Choosing moments to bound the energy of a C₉H₉ anion with one triangle in the Hubbard model

The neutral parent is C₉H₉, with the SMILES [CH2]C(=C)C1=C(C=C)C1=C. Its nine carbons, numbered in that order, have one π orbital each, and the nine bonds are 1–2–3, 4–5–6–7, 8–9, 2–4, 4–8 and 5–8. The Hamiltonian is H = −t Σ hᵢⱼ + U Σ nᵢ↑nᵢ↓, where hᵢⱼ = Σσ (c†ᵢσ cⱼσ + h.c.) hops along a bond. Here t = 1 and U = 3, so energies are in units of t.

E₀ is the lowest energy of this finite lattice model with 10 π electrons. Which of 11 families of constraints raise a lower bound on it most cheaply?

Bounds are rounded outwards (lower ones down, upper ones up), and in the table of candidates, shares between 1.5% and 2% are rounded down. Unless stated otherwise, gaps and percentages come from the printed numbers.

The Hückel levels are −2.492, −1.504, −1.069, −0.255, 0, 0.514, 1.132, 1.726 and 1.948, so 10 free electrons close a shell below a gap of 0.514, at a total of −10.64. With the interaction, the best determinant found, with Sᶻ = 1, gives E₀ ≤ −2.872, and a Lanczos vector of spin 1 over 15,876 determinants gives E₀ ≤ −3.628. Their difference, 0.756, serves as the correlation energy.

A ground state makes the matrix ⟨A†B⟩ positive semidefinite for A, B in any list of operators, and has ⟨A†(Σnᵢ − 10)⟩ = 0, so the least ⟨H⟩ under these conditions is a lower bound. The first list has 1, cᵢσ, nᵢ, nᵢ↑nᵢ↓, cᵢ↑cᵢ↓, the spins Sᵢ and their adjoints. Averaging over spin rotations and the symmetry (1↔3) leaves 218 unknown moments, and the bound is −7.485. No state has the optimal moments found. They make atom 8 empty, single and double with probabilities p₀ = 0.000, p₁ = 1.000 and p₂ = 0.000, for which Cauchy–Schwarz limits √(⟨h₄₈⟩² + ⟨h₅₈⟩² + ⟨h₈₉⟩²) to √(8p₁)(√p₀ + √p₂) = 0.00, yet they have √(0.711² + 0.646² + 1.735²) = 1.98.

At atom 2 the equations of motion are
  [c₂↑, H] = −c₁↑ − c₃↑ − c₄↑ + 3n₂↓c₂↑,
  [n₂↓c₂↑, H] = 3n₂↓c₂↑ − (n₂↓c₁↑ − S⁻₂c₁↓ + c†₁↓c₂↑c₂↓) − (n₂↓c₃↑ − S⁻₂c₃↓ + c†₃↓c₂↑c₂↓) − (n₂↓c₄↑ − S⁻₂c₄↓ + c†₄↓c₂↑c₂↓).
They suggest some of these 11 candidates, each taken together with adjoints, spin-rotated images and i ↔ j:
- Hubbard operators: nᵢ↓cᵢ↑ on the 9 atoms
- bond hops: c†ᵢσ cⱼσ′ on the 9 bonds
- bond pairs: cᵢσ cⱼσ′ on the 9 bonds
- spin-dressed electrons: Sᶻᵢcⱼ↑ + S⁻ᵢcⱼ↓ on the 9 bonds
- charge-dressed electrons: nᵢcⱼ↑ on the 9 bonds
- spin-3/2 operators: S⁺ᵢcⱼ↓ on the 9 bonds
- assisted hops: Σσ (nᵢ,−σ − ½)c†ᵢσ cⱼσ on the 9 bonds
- distant spin dressings: Sᶻᵢcₖ↑ + S⁻ᵢcₖ↓ on the 10 pairs i, k two bonds apart
- distant pair dressings: c†ₖ↓cᵢ↑cᵢ↓ on the 10 pairs i, k two bonds apart
- three-site operators: the spin-½ parts of c†cc, one factor per atom, on the 11 connected triples
- two-site density matrices: ρ ⪰ 0 on the 9 bonds

Each round tries every candidate left. The table gives the share of the remaining gap that it closes, and in brackets the moments that it adds. Of those that close at least 2% and a third of the round's largest share, the best per added moment is kept. A row ends when its family is kept, and too large means over 3500 moments. We stop after six rounds. Figures for sets whose bounds aren't printed use unrounded values.

candidate | round 1 | round 2 | round 3 | round 4 | round 5 | round 6
Hubbard operators | 78% (86) | 65% (62)
bond hops | 75% (261) | 60% (245) | 16% (245) | 7% (213) | 1.9% (176) | 1% (147)
bond pairs | 39% (123) | 22% (107) | 0% (107) | 0.2% (95) | 1% (95) | 1.5% (83)
spin-dressed electrons | 0% (226) | 41% (202) | 54% (294)
charge-dressed electrons | 46% (224) | 19% (200) | 13% (292) | 13% (433) | 16% (564)
spin-3/2 operators | 0% (160) | 5% (144) | 0.1% (144) | 11% (68) | 0.1% (42) | <0.1% (42)
assisted hops | 46% (476) | 19% (452) | 1% (443) | <0.1% (437) | 0.3% (437) | 0.3% (368)
distant spin dressings | 0% (253) | 8% (253) | 32% (329) | 33% (501)
distant pair dressings | 4% (233) | 1% (233) | 5% (321) | 6% (497) | 10% (645) | 13% (800)
three-site operators | 0% (1316) | 7% (1316) | 13% (1639) | 34% (2120) | too large | too large
two-site density matrices | 44% (24)

round | added | moments | largest block | seconds for the kept set | E₀ ≥ | gap/correlation energy
1 | two-site density matrices | 242 | 16 | 0.3 | −5.771 | 283%
2 | Hubbard operators | 304 | 16 | 0.4 | −4.379 | 99%
3 | spin-dressed electrons | 598 | 32 | 1 | −3.973 | 46%
4 | distant spin dressings | 1099 | 49 | 2.9 | −3.860 | 31%
5 | charge-dressed electrons | 1663 | 65 | 8.4 | −3.823 | 26%
6 | distant pair dressings | 2463 | 82 | 19 | −3.797 | 22%

The spin-dressed electrons work together with the two-site density matrices: they raise the bound by under 0.001 in round 1, but by 0.871 in round 2. Once the Hubbard operators are in, the gain from bond hops falls from 1.294 to 0.121. Leaving one family out of the final set multiplies its gap by 1.01 (two-site density matrices), 3.9 (Hubbard operators), 2.4 (spin-dressed electrons), 1.59 (distant spin dressings), 1.23 (charge-dressed electrons) and 1.15 (distant pair dressings).

Here are some uncertified moments of the optima found, beside the symmetry-averaged trial state's. Some spin correlations are left out.

moment | round 1 | round 2 | round 6 | trial state
⟨n₁⟩ | 1.267 | 1.078 | 1.115 | 1.056
⟨n₂⟩ | 1.109 | 1.152 | 1.121 | 1.087
⟨n₄⟩ | 1.058 | 1.110 | 1.113 | 1.157
⟨n₅⟩ | 1.049 | 1.131 | 1.112 | 1.147
⟨n₆⟩ | 1.010 | 1.128 | 1.099 | 1.115
⟨n₇⟩ | 1.063 | 1.101 | 1.093 | 1.118
⟨n₈⟩ | 1.027 | 1.092 | 1.071 | 1.079
⟨n₁↑n₁↓⟩ | 0.280 | 0.116 | 0.155 | 0.109
⟨n₂↑n₂↓⟩ | 0.167 | 0.261 | 0.235 | 0.216
⟨n₄↑n₄↓⟩ | 0.085 | 0.177 | 0.214 | 0.254
⟨n₅↑n₅↓⟩ | 0.093 | 0.213 | 0.218 | 0.251
⟨n₆↑n₆↓⟩ | 0.086 | 0.228 | 0.202 | 0.219
⟨n₇↑n₇↓⟩ | 0.110 | 0.145 | 0.155 | 0.177
⟨n₈↑n₈↓⟩ | 0.116 | 0.201 | 0.194 | 0.204
⟨h₁₂⟩ | 1.113 | 1.115 | 1.028 | 1.004
⟨h₂₄⟩ | 1.115 | 0.931 | 0.931 | 0.953
⟨h₄₅⟩ | 0.884 | 0.808 | 0.905 | 0.843
⟨h₄₈⟩ | 0.948 | 0.791 | 0.703 | 0.694
⟨h₅₆⟩ | 1.295 | 1.144 | 1.044 | 1.042
⟨h₅₈⟩ | 0.838 | 0.714 | 0.676 | 0.686
⟨h₆₇⟩ | 1.321 | 1.290 | 1.285 | 1.293
⟨S₁·S₂⟩ | – | – | −0.217 | −0.235
⟨S₂·S₄⟩ | – | – | −0.144 | −0.155
⟨S₄·S₅⟩ | – | – | −0.120 | −0.074
⟨S₄·S₈⟩ | – | – | −0.063 | −0.049
⟨S₅·S₆⟩ | – | – | −0.205 | −0.188
⟨S₅·S₈⟩ | – | – | −0.051 | −0.049

With the multipliers checked in interval arithmetic, the families kept give −3.797 ≤ E₀ ≤ −3.628. For other values of U, here is the bracket with the first list and Hubbard operators, and the share of it that one more family closes. Families that would need 1800 moments or more in the original model are left out.

U | 1 | 2 | 4 | 8 | 16
E₀ ≤ | −7.909 | −5.557 | −1.950 | 3.525 | 12.484
E₀ ≥ | −8.088 | −6.151 | −2.985 | 2.123 | 10.905
bond hops | 18% | 17% | 18% | 14% | 8%
bond pairs | 0% | 0% | 0% | 0% | 0%
spin-dressed electrons | 70% | 59% | 58% | 60% | 64%
charge-dressed electrons | 34% | 20% | 21% | 29% | 45%
spin-3/2 operators | 0% | 0% | 0% | 0% | 0%
assisted hops | 1% | 3% | 11% | 32% | 60%
distant spin dressings | 50% | 39% | 32% | 27% | 23%
distant pair dressings | 13% | 9% | 5% | 3% | 2%
two-site density matrices | 12% | 9% | 18% | 39% | 64%